Two-electron density-matrix bounds for the H₈²⁺ ring at 1.00 Å, (6e, 8o)

The 8 protons lie in order on a regular polygon with the side 1.00 Å. H is the Coulomb Hamiltonian of 6 electrons in all 8 orbitals of STO-6G, taken as natural orbitals of the lowest ¹Ag. This finite model is defined by its integrals in double precision, and its lower bounds say nothing about the continuum.

Orbitals (D2h labels; main atomic weights):
1 (ag): σ
2 (b₂u): σ; H1/H5 1s 50%, H2/H4/H6/H8 1s 50%
3 (b₁u): σ; H2/H4/H6/H8 1s 50%, H3/H7 1s 50%
4 (ag): nonbonding; H1/H3/H5/H7 1s 100%
5 (b₃g): nonbonding; H2/H4/H6/H8 1s 100%
6 (b₁u): σ*; H2/H4/H6/H8 1s 50%, H3/H7 1s 50%
7 (b₂u): σ*; H1/H5 1s 50%, H2/H4/H6/H8 1s 50%
8 (ag): σ*

The determinant Φ with occupations |22200000⟩ lies at −3.2771 hartree. E is H's lowest singlet eigenvalue, in millihartree (mEh) from there, and −E will be called the correlation energy. How closely does each positivity condition bound E, and what does it forbid?

Energy bounds are rounded outwards (lower ones down, upper ones up). The gaps and percentages that follow come from the printed numbers, and are rounded down where marked ≥.

⟨H⟩ is linear in the one- and two-electron density matrices (the moments), so its minimum under conditions that every state obeys is a lower bound, here certified in interval arithmetic. The minimizing moments are called the optimum. With annihilators a, occupations n = a†a and their total N, ⟨B†B⟩ ≥ 0 for any linear combination B of monomials aa (D), a†a† (Q) or a†a (G). For aaa (T1) or a†aa (T2), the three-electron terms cancel in ⟨B†B + BB†⟩ ≥ 0. The moments are spin-invariant, and obey the sum rules ⟨X(N − 6)⟩ = ⟨XS_z⟩ = 0 for X = 1 or a†a. So the 6 electrons form 6 singlet and 9 triplet pairs, and the 10 holes 15 and 30. The 319 distinct moments fill blocks of these sizes.
operators | Ag | B₃g | B₁u | B₂u
D, Q, spin 0 | 13 | 7 | 8 | 8
D, Q, spin 1 | 5 | 7 | 8 | 8
G, spin 0 | 18 | 14 | 16 | 16
G, spin 1 | 18 | 14 | 16 | 16
T1, spin 1/2 | 43 | 41 | 42 | 42
T1, spin 3/2 | 11 | 17 | 14 | 14
T2, spin 1/2 | 132 | 124 | 128 | 128
T2, spin 3/2 | 54 | 58 | 56 | 56

H couples Φ by V = 145 mEh to a function with occupations |21111000⟩ that lies Δ = 950 above it, so those two alone reach about Δ/2 − √(V² + Δ²/4) = −22. Full CI (318 ¹Ag functions) gives a state Ψ with the leading weights |22200000⟩ 0.908, |21111000⟩ 0.018, |22020000⟩ 0.0089, |20220000⟩ 0.0089, |22002000⟩ 0.0089, |20202000⟩ 0.0089 and occupations 1.966, 1.922, 1.922, 0.074, 0.074, 0.016, 0.016, 0.010. Ψ proves E ≤ −111.863 and is numerically exact, so a lower bound's gap to that is its own slack. Among cheaper upper bounds, CISD (41 functions) gives −105.7, CISDT (124 functions) gives −107.2 and CISDTQ (244 functions) gives −111.813.

In the ladder, Pauli caps each spin orbital at one electron. An eigenvalue is the least value of a condition's mean square over B with coefficients of norm 1, and the last column has those below −10⁻⁵ of the next two conditions, at each optimum.
conditions | E ≥ | gap | gap over −E | seconds | eigenvalues
D | −1653 | 1541.137 | 1378% | 0.04 | Q −1.2, G −3.2
D+Pauli | −1457 | 1345.137 | 1202% | 0.04 | Q −0.89, G −2.7
DQ | −342 | 230.137 | 206% | 0.04 | G −0.95, T1 −0.39
DG | −134.0 | 22.137 | 20% | 0.07 | Q −0.029, T1 −0.033
DQG | −129.45 | 17.587 | 16% | 0.08 | T1 −0.011, T2 −0.016
DQG+T1 | −120.37 | 8.507 | 7.6% | 0.2 | T2 −0.0031
DQG+T2 | −113.139 | 1.276 | 1.1% | 1.0 | T1 −0.00028
DQG+T1+T2 | −113.075 | 1.212 | 1.1% | 1.1 | –

D alone lets orbital 1 [σ] hold 2.77 electrons, and Pauli closes 13% of the D gap.

The D+Pauli optimum violates Q, for example on orbitals 1, 2 [σ]. Take B₁ = a†₂↑a†₂↓ and B₂ = a†₁↑a†₁↓.
rounded mean of | Ψ | D+Pauli
B₁†B₁ = (1−n₂↑)(1−n₂↓) = 1 − n₂↑ − n₂↓ + n₂↑n₂↓ | 0.022 | 1.000
B₂†B₂ = (1−n₁↑)(1−n₁↓) = 1 − n₁↑ − n₁↓ + n₁↑n₁↓ | 0.006 | 1.000
B₁†B₂ = a₂↓a₂↑a†₁↑a†₁↓ = a†₁↑a†₁↓a₂↓a₂↑ | 0.010 | −1.834
In the last column the cross term's size exceeds the Cauchy–Schwarz limit √(1.000×1.000) = 1.000. For B = B₁ + B₂, ⟨B†B⟩ = 1.000 + 1.000 − 2×1.834 = −1.668, against 0.048 in Ψ. In all, Q closes 83% of the D+Pauli gap. Imposing this 2×2 block alone gives E ≥ −1412, or 4.0% of the gain from Q. All of Q on these 2 orbitals gives E ≥ −1335, or 11% of that gain.

The DQ optimum violates G, for example on orbitals 4, 5 [nonbonding]. Take B₁ = a†₄↑a₅↑ and B₂ = a†₅↓a₄↓.
rounded mean of | Ψ | DQ
B₁†B₁ = (1−n₄↑)n₅↑ = n₅↑ − n₄↑n₅↑ | 0.030 | 0.110
B₂†B₂ = n₄↓(1−n₅↓) = n₄↓ − n₄↓n₅↓ | 0.030 | 0.110
B₁†B₂ = a†₅↑a₄↑a†₅↓a₄↓ = a†₅↑a†₅↓a₄↓a₄↑ | 0.020 | 0.652
In the last column the cross term's size exceeds the Cauchy–Schwarz limit √(0.110×0.110) = 0.110. For B = B₁ − B₂, ⟨B†B⟩ = 0.110 + 0.110 − 2×0.652 = −1.084, against 0.020 in Ψ. In all, G closes 92% of the DQ gap. Imposing this 2×2 block alone gives E ≥ −335, or 3.3% of the gain from G. All of G on these 2 orbitals gives E ≥ −330, or 5.6% of that gain.

The DG optimum violates Q, for example on orbitals 2, 3 [σ] and 4, 5 [nonbonding]. Take B₁ = a†₅↑a†₅↓, B₂ = a†₄↑a†₄↓, B₃ = a†₂↑a†₂↓ and B₄ = a†₃↑a†₃↓.
rounded mean of | Ψ | DG
B₁†B₁ = (1−n₅↑)(1−n₅↓) = 1 − n₅↑ − n₅↓ + n₅↑n₅↓ | 0.947 | 0.936
B₂†B₂ = (1−n₄↑)(1−n₄↓) = 1 − n₄↑ − n₄↓ + n₄↑n₄↓ | 0.947 | 0.936
B₃†B₃ = (1−n₂↑)(1−n₂↓) = 1 − n₂↑ − n₂↓ + n₂↑n₂↓ | 0.022 | 0.028
B₄†B₄ = (1−n₃↑)(1−n₃↓) = 1 − n₃↑ − n₃↓ + n₃↑n₃↓ | 0.022 | 0.028
B₁†B₂ = a₅↓a₅↑a†₄↑a†₄↓ = a†₄↑a†₄↓a₅↓a₅↑ | 0.020 | 0.026
B₁†B₃ = a₅↓a₅↑a†₂↑a†₂↓ = a†₂↑a†₂↓a₅↓a₅↑ | −0.094 | −0.109
B₁†B₄ = a₅↓a₅↑a†₃↑a†₃↓ = a†₃↑a†₃↓a₅↓a₅↑ | −0.094 | −0.109
B₂†B₃ = a₄↓a₄↑a†₂↑a†₂↓ = a†₂↑a†₂↓a₄↓a₄↑ | −0.094 | −0.109
B₂†B₄ = a₄↓a₄↑a†₃↑a†₃↓ = a†₃↑a†₃↓a₄↓a₄↑ | −0.094 | −0.109
B₃†B₄ = a₂↓a₂↑a†₃↑a†₃↓ = a†₃↑a†₃↓a₂↓a₂↑ | 0.017 | −0.006
For B = B₁ + B₂ + 4B₃ + 4B₄, the last column gives ⟨B†B⟩ = 0.936 + 0.936 + 16×0.028 + 16×0.028 + 2×0.026 − 8×0.109 − 8×0.109 − 8×0.109 − 8×0.109 − 32×0.006 = −0.860, against 0.174 in Ψ. In all, Q closes 21% of the DG gap. Imposing this 4×4 block alone gives E ≥ −133.1, or 20% of the gain from Q. All of Q on these 4 orbitals gives E ≥ −133.1, or 20% of that gain.

The DQG optimum violates T1, for example on orbitals 1 [σ] and 4, 5 [nonbonding]. Take B₁ = a₄↓a₄↑a₁↑ and B₂ = a₅↓a₅↑a₁↑ (braces are anticommutators).
rounded mean of | Ψ | DQG
{B₁†, B₁} = n₁↑n₄↑n₄↓ + (1−n₁↑)(1−n₄↑)(1−n₄↓) = 1 − n₁↑ − n₄↑ − n₄↓ + n₁↑n₄↑ + n₁↑n₄↓ + n₄↑n₄↓ | 0.028 | 0.016
{B₂†, B₂} = n₁↑n₅↑n₅↓ + (1−n₁↑)(1−n₅↑)(1−n₅↓) | 0.028 | 0.016
{B₁†, B₂} = [n₁↑ + (1−n₁↑)]a†₄↑a†₄↓a₅↓a₅↑ = a†₄↑a†₄↓a₅↓a₅↑ | 0.020 | 0.022
In the last column the cross term's size exceeds the Cauchy–Schwarz limit √(0.016×0.016) = 0.016. For B = B₁ − B₂, ⟨B†B + BB†⟩ = 0.016 + 0.016 − 2×0.022 = −0.012, against 0.016 in Ψ. In all, T1 closes 52% of the DQG gap. Imposing this 2×2 block alone gives E ≥ −129.30, or 1.7% of the gain from T1. All of T1 on these 3 orbitals gives E ≥ −129.30, or 1.7% of that gain.

The DQG optimum violates T2, for example on orbitals 2 [σ] and 4, 5 [nonbonding]. Take B₁ = a†₅↓a₄↑a₂↑ and B₂ = a†₄↓a₅↑a₂↑.
rounded mean of | Ψ | DQG
{B₁†, B₁} = n₂↑n₄↑(1−n₅↓) + (1−n₂↑)(1−n₄↑)n₅↓ = n₅↓ + n₂↑n₄↑ − n₂↑n₅↓ − n₄↑n₅↓ | 0.0272 | 0.0190
{B₂†, B₂} = n₂↑(1−n₄↓)n₅↑ + (1−n₂↑)n₄↓(1−n₅↑) | 0.0272 | 0.0190
{B₁†, B₂} = −[n₂↑ + (1−n₂↑)]a†₄↑a†₄↓a₅↓a₅↑ = −a†₄↑a†₄↓a₅↓a₅↑ | −0.0199 | −0.0215
In the last column the cross term's size exceeds the Cauchy–Schwarz limit √(0.0190×0.0190) = 0.0190. For B = B₁ + B₂, ⟨B†B + BB†⟩ = 0.0190 + 0.0190 − 2×0.0215 = −0.0050, against 0.0146 in Ψ. In all, T2 closes 93% of the DQG gap. Imposing this 2×2 block alone gives E ≥ −129.41, or 0.2% of the gain from T2. All of T2 on these 3 orbitals gives E ≥ −129.35, or 0.6% of that gain.

The DQG+T1 optimum violates T2, for example on orbitals 4, 5 [nonbonding] and 6, 7, 8 [σ*]. Take B₁ = a†₄↓a₈↑a₇↑, B₂ = a†₅↓a₈↑a₆↑, B₃ = a†₆↓a₈↑a₅↑ and B₄ = a†₇↓a₈↑a₄↑.
rounded mean of | Ψ | DQG+T1
{B₁†, B₁} = (1−n₄↓)n₇↑n₈↑ + n₄↓(1−n₇↑)(1−n₈↑) = n₄↓ − n₄↓n₇↑ − n₄↓n₈↑ + n₇↑n₈↑ | 0.03290 | 0.03751
{B₂†, B₂} = (1−n₅↓)n₆↑n₈↑ + n₅↓(1−n₆↑)(1−n₈↑) | 0.03290 | 0.03751
{B₃†, B₃} = n₅↑(1−n₆↓)n₈↑ + (1−n₅↑)n₆↓(1−n₈↑) | 0.00484 | 0.00337
{B₄†, B₄} = n₄↑(1−n₇↓)n₈↑ + (1−n₄↑)n₇↓(1−n₈↑) | 0.00484 | 0.00337
{B₁†, B₂} = −[n₈↑ + (1−n₈↑)]a†₅↓a†₇↑a₆↑a₄↓ = −a†₅↓a†₇↑a₆↑a₄↓ | −0.00229 | −0.00284
{B₁†, B₃} = −[n₈↑ + (1−n₈↑)]a†₆↓a†₇↑a₅↑a₄↓ = −a†₆↓a†₇↑a₅↑a₄↓ | −0.00044 | 0.00069
{B₁†, B₄} = −[n₈↑ + (1−n₈↑)]a†₇↑a†₇↓a₄↓a₄↑ = −a†₇↑a†₇↓a₄↓a₄↑ | −0.00552 | −0.00710
{B₂†, B₃} = −[n₈↑ + (1−n₈↑)]a†₆↑a†₆↓a₅↓a₅↑ = −a†₆↑a†₆↓a₅↓a₅↑ | −0.00552 | −0.00710
{B₂†, B₄} = −[n₈↑ + (1−n₈↑)]a†₆↑a†₇↓a₅↓a₄↑ = −a†₆↑a†₇↓a₅↓a₄↑ | −0.00044 | 0.00069
{B₃†, B₄} = −[n₈↑ + (1−n₈↑)]a†₅↑a†₇↓a₆↓a₄↑ = −a†₅↑a†₇↓a₆↓a₄↑ | −0.00229 | −0.00284
For B = B₁ + B₂ + 4B₃ + 4B₄, the last column gives ⟨B†B + BB†⟩ = 0.03751 + 0.03751 + 16×0.00337 + 16×0.00337 − 2×0.00284 + 8×0.00069 − 8×0.00710 − 8×0.00710 + 8×0.00069 − 32×0.00284 = −0.01626, against 0.04746 in Ψ. In all, T2 closes 86% of the DQG+T1 gap. Imposing this 4×4 block alone gains next to nothing. All of T2 on these 5 orbitals gives E ≥ −120.31, or 0.8% of the gain from T2.

The optima's moments, here and above, are uncertified. In this selection, n with no arrow counts both spins, and S is an orbital's spin.
rounded mean of | Ψ | DQG+T1+T2 | DQG+T1 | DQG | DQ
n₁ | 1.966 | 1.964 | 1.961 | 1.955 | 1.562
n₂, n₃ | 1.922 | 1.919 | 1.912 | 1.908 | 1.230
n₄, n₅ | 0.074 | 0.077 | 0.084 | 0.086 | 0.770
n₆, n₇ | 0.016 | 0.017 | 0.018 | 0.023 | 0.207
n₈ | 0.010 | 0.010 | 0.012 | 0.012 | 0.023
a†₄↑a†₄↓a₂↓a₂↑ | −0.094 | −0.095 | −0.093 | −0.095 | −0.697
a†₄↑a†₄↓a₁↓a₁↑ | −0.046 | −0.046 | −0.056 | −0.070 | 0.510
a†₇↑a†₇↓a₂↓a₂↑ | −0.031 | −0.032 | −0.036 | −0.045 | 0.318
S₂·S₄ | −0.008 | −0.008 | −0.008 | −0.009 | 0.075
S₁·S₂ | −0.007 | −0.007 | −0.008 | −0.007 | 0.126

So −113.075 ≤ E ≤ −111.863. CISD provably holds at least 105.7/129.45 ≥ 81.6% of the correlation energy by DQG, and 105.7/113.075 ≥ 93.4% by DQG+T1+T2.